Consistent marginals for the chain with the chiral three-spin term XXZ in a field

Each site n ∈ ℤ has a spin ½, with Pauli matrices Xₙ, Yₙ, Zₙ, and

H = Σₙ [XₙXₙ₊₁Zₙ₊₂ − Zₙ].

Bound the ground-state energy per site, e, by requiring a cluster's density matrix to look translation invariant.

Gaps and percentages come from the printed, rounded numbers.

On sites 1, 2, 3, sharing each term equally among its copies gives

K = X₁X₂Z₃ − (1/3) (Z₁ + Z₂ + Z₃),

whose translates add up to H. The sectors of K begin at −(1 + √13)/3 ≈ −1.5352 for even parity of the number of steps down from all spins up and −4/3 for odd. So e ≥ −1.536 (bounds are verified and rounded outwards). Averaged over translations, the true state has the same reduced density matrix (marginal) on sites 1, 2 and on 2, 3, and minimizing ⟨K⟩ under that condition raises the bound to −4/3. To see what matters, each row below requires one more operator to have the same mean on all its copies in the cluster. Each was picked for its gain and simplicity, from up to 13 tried at that step.

operator | copies' means in the previous optimal density matrix | e ≥ | part of the full gain so far
XₙXₙ₊₁ | −0.83, 0.00 | −1.359 | 87%
Zₙ | 0.73, 0.61, 0.73 | −4/3 | 100%

The multipliers of these conditions add terms that cancel between translates. Rounded, they give the certificate

K′ = X₁X₂Z₃ − (2/3) Z₂ − (1/3) Z₃ − (1/3) X₁X₂ + (1/3) X₂X₃.

On ↑↑↑, ↑↓↓, ↓↑↓, ↓↓↑ the matrix is [[−1, 1/3, 0, 2/3], [1/3, 1, −4/3, 0], [0, −4/3, −1/3, 1/3], [2/3, 0, 1/3, 1/3]]. The sectors of K′ begin at −4/3 for even parity and −4/3 for odd. So e ≥ −4/3.

On sites 1…4, equal shares give −1.367, and equal marginals on 1, 2, 3 and on 2, 3, 4 give −1.225.

operator | copies' means in the previous optimal density matrix | e ≥ | part of the full gain so far
Zₙ | 0.79, 0.58, 0.79, 1.00 | −1.225 | 100%

Rounded, the multipliers of these conditions give

K″ = 0.5 X₁X₂Z₃ + 0.5 X₂X₃Z₄ − Z₂.

The sectors of K″ begin at −√6/2 ≈ −1.225 for even parity and −√6/2 ≈ −1.225 for odd. So e ≥ −1.225.

Matrix-product states of bond dimension χ give e ≤ −1.190 (χ = 2), −1.20104 (χ = 4) and −1.20111 (χ = 8 to 32). The best product state found has −1.08866, so the correlation energy is about 0.11245. The table's three lower bounds impose no condition, equal means for the terms of H, and equal marginals. The gap from the third to −1.20111 is given relative to the correlation energy.

cluster | states | no condition | terms of H | marginals | gap | time
1, 2, 3 | 8 | −1.536 | −1.415 | −4/3 | 118% | 0.02 s
1…4 | 16 | −1.367 | −1.225 | −1.225 | 21% | 0.03 s
1…5 | 32 | −1.303 | −1.220 | −1.20169 | 0.52% | 0.04 s
1…6 | 64 | −1.278 | −1.212 | −1.20130 | 0.17% | 0.07 s
1…7 | 128 | −1.263 | −1.2099 | −1.20126 | 0.13% | 0.4 s

Hence −1.20126 ≤ e ≤ −1.20111. The lower bound comes from the marginals on sites 1…7, by a separate certificate that is not printed. On sites 1…7, operators outside H close 98% of the gap left at −1.2099.

uncertified mean | optimum on 3 spins | on 7 | trial state
XₙXₙ₊₁Zₙ₊₂ | −0.667 | −0.339 | −0.338
Zₙ | 0.667 | 0.863 | 0.863
XₙXₙ₊₁ | −0.333 | −0.337 | −0.336

The optimum has entropy under 0.01 bits on sites 1, 2, 3 but 0.65 on 1, 2, a drop that no translation-invariant state can have. On 1…7 the drop is 0.36 bits.

With coefficient g on O = Zₙ, equal marginals within sites 1…6 and freshly optimized trial states with χ ≤ 16 give:

g | e ≥ | e ≤ | product state | gap | ⟨O⟩ at the optimum | in the trial state
−0.25 | −0.642 | −0.624 | −0.538 | 21% | 0.500 | 0.621
−0.5 | −0.7993 | −0.7960 | −0.7071 | 3.7% | 0.720 | 0.741
−1 | −1.20130 | −1.20111 | −1.08866 | 0.17% | 0.862 | 0.863
−1.5 | −1.648625 | −1.648604 | −1.521452 | 0.017% | 0.920 | 0.920
−2 | −2.116605 | −2.116600 | −2.000000 | 0.0043% | 0.949 | 0.949